An acceptor in a spherical valence band without spin–orbit coupling

The Luttinger parameters are γ₁ = 1 and γ₂ = γ₃ = −0.2. With spin-1 matrices J, in effective atomic units, H = 0.1p² + 0.6(p·J)² − 1/r. Enclose E, the second level with total angular momentum F = 1 and even parity, in the 3D continuum.

Bounds are rounded outwards (lower ones down, upper ones up), and each ε up to which W ≥ 0 is proved is rounded down. Gaps and percentages come from the printed numbers.

The bands' inverse masses are 1.4 and 0.2. The kinetic energy is ½p·Gp for a 9×9 matrix G, whose symmetric choice has eigenvalues −1, 0.8 (×5) and 2 (×3). The momenta commute, so 0.6iε_abc J_c can be added to G_ab for free, which makes them 0.2 (×6) and 2.6 (×3).

The kinetic energy is at least 0.1p², and the sector's second Coulomb level has n = 2, so E ≥ −1/(2·0.2·2²) ≥ −0.6250.

To prove E ≥ ε, show that H − ε has at most one negative eigenvalue. For a share t of the kinetic energy, write H − ε = [t(p² + λ²)/2 − 1/r] + W. The bracket is diagonal in the Sturmians, which are Coulomb functions with the common exponent λ and ⟨1/r⟩ = 1. Its entries are tλn − 1, with n = radial nodes + ℓ + 1, so only the first few are negative. W is a sum of squares ‖Xψ‖². Projecting each Xψ on a few Sturmians can only lower it, and leaves a finite matrix (Bazley–Fox).

Take t = 0.19, λ = 1.95 and ε = −0.3613, so that W = ½p·(G − 0.19)p + 0.0000625. Drop the last term, which is positive. Let c₁ to c₁₀ be ψ's coefficients on (nℓ) = 1s, 2s, 3s, 3d, 4s, 4d, 5s, 5d, 6s, 6d. The bracket is nonnegative on all others, and on these it gives
  −0.6295c₁² − 0.259c₂² + 0.1115c₃² + 0.1115c₄² + 0.482c₅² + 0.482c₆² + 0.8525c₇² + 0.8525c₈² + 1.223c₉² + 1.223c₁₀².
Projected on n ≤ 5, the term in p·(G − t)p adds
  0.7672(c₁ + (31√2/68)c₂ − (3√3/34)c₃ − 1.181c₄ − (4/17)c₅ − 0.6430c₆ − (5√5/34)c₇ − 0.4296c₈ − (5√6/68)c₉ − 0.2105c₁₀)²
  + 1.080(c₂ + (25√6/93)c₃ + 0.1454c₄ − (8√2/31)c₅ − 0.9974c₆ − (5√10/31)c₇ − 0.6664c₈ − (5√3/31)c₉ − 0.3265c₁₀)²
  + 1.274(c₃ + (8√5/81)c₄ + (3√3/10)c₅ + (4√30/135)c₆ − (√15/5)c₇ − (8√105/81)c₈ − (3√2/10)c₉ − (8√70/135)c₁₀)²
  + 0.04321(c₄ + 0.3760c₆ − 0.08617c₈ − 0.04222c₁₀)²
  + 1.185(c₅ + (8√10/81)c₆ − (√6/3)c₉ − 0.9542c₁₀)²
  + 0.04695(c₆ + 0.3512c₈ − 0.1123c₁₀)²
  + 0.03828(c₈ + (√6/4)c₁₀)²
  + 0.02179(c₁₀)².
The sum has the diagonal 0.138, 1.14, 1.87, 1.31, 2.20, 2.08, 1.98, 2.82, 2.35, 2.80. Eliminating c₁₀ down to c₁ gives the pivots 2.80, 1.73, 2.42, 1.19, 1.82, 0.981, 1.18, 0.449, 0.036, −0.567. With only one negative pivot, E ≥ −0.3613.

Now every square is projected on n ≤ N + 1. The upper bound is Rayleigh–Ritz's on n ≤ N, with its own λ, and both are checked in interval arithmetic.
N | functions | λ | t | lower | upper | gap/binding | seconds, given λ
2 | 2 | 2 | 0.192 | −0.385 | −0.12 | 0.81 | 0.1
3 | 4 | 1.9 | 0.198 | −0.376 | −0.19 | 0.57 | 0.09
5 | 8 | 1.9 | 0.188 | −0.341 | −0.317 | 0.073 | 0.1
7 | 12 | 1.9 | 0.18 | −0.3335 | −0.3264 | 0.022 | 0.1
10 | 18 | 1.9 | 0.18 | −0.3303 | −0.32828 | 0.0061 | 0.1
14 | 26 | 1.9 | 0.18 | −0.32933 | −0.328621 | 0.0022 | 0.1
20 | 38 | 1.9 | 0.18 | −0.32894 | −0.328697 | 7.4e-4 | 0.1
28 | 54 | 1.9 | 0.18 | −0.328801 | −0.3287131 | 2.7e-4 | 0.2
40 | 78 | 1.9 | 0.18 | −0.328747 | −0.3287157 | 9.5e-5 | 0.2
56 | 110 | 1.9 | 0.18 | −0.328728 | −0.3287161 | 3.6e-5 | 0.4
80 | 158 | 1.9 | 0.18 | −0.3287203 | −0.3287162 | 1.2e-5 | 0.7
The binding energy obeys 0.3287162 ≤ −E ≤ 0.3287203, and relative gaps use its lower end. The earlier lower bounds fall short of the best upper one by 90% (heaviest mass) and 9.9% (the worked projection).

At N = 80 and λ = 1.9, a small t leaves more Sturmians with tλn < 1, and a large t makes W ≥ 0 fail sooner:
t | 1/(tλ) | W ≥ 0 is proved up to ε = | lower
0.02 | 26.3 | −0.0361 | −0.328815
0.04 | 13.2 | −0.0722 | −0.328751
0.1 | 5.26 | −0.1805 | −0.328727
0.18 | 2.92 | −0.3249 | −0.3287203

The best Ritz function's moments (uncertified) are ⟨1/r⟩ ≈ 0.657, ⟨r⟩ ≈ 2.27 and ⟨p²⟩ ≈ 2.84. The weights of ℓ = 0 and 2 are 0.7261 and 0.2739.

Other levels, bounded the same way:
sector | level | lower | upper | level − E ≥ | ≤
F = 2, odd | 1 | −0.33662 | −0.33661 | −0.00791 | −0.00788
F = 3, even | 1 | −0.17342 | −0.17341 | 0.15529 | 0.15532
F = 1, even | 1 | −1.01231 | −1.01225 | −0.68360 | −0.68352

Varying a factor on γ₂ and γ₃:
factor | binding at least | at most
0.3 | 0.13133 | 0.13135
0.6 | 0.15932 | 0.15934
0.9 | 0.25022 | 0.25024
1 | 0.32871 | 0.32873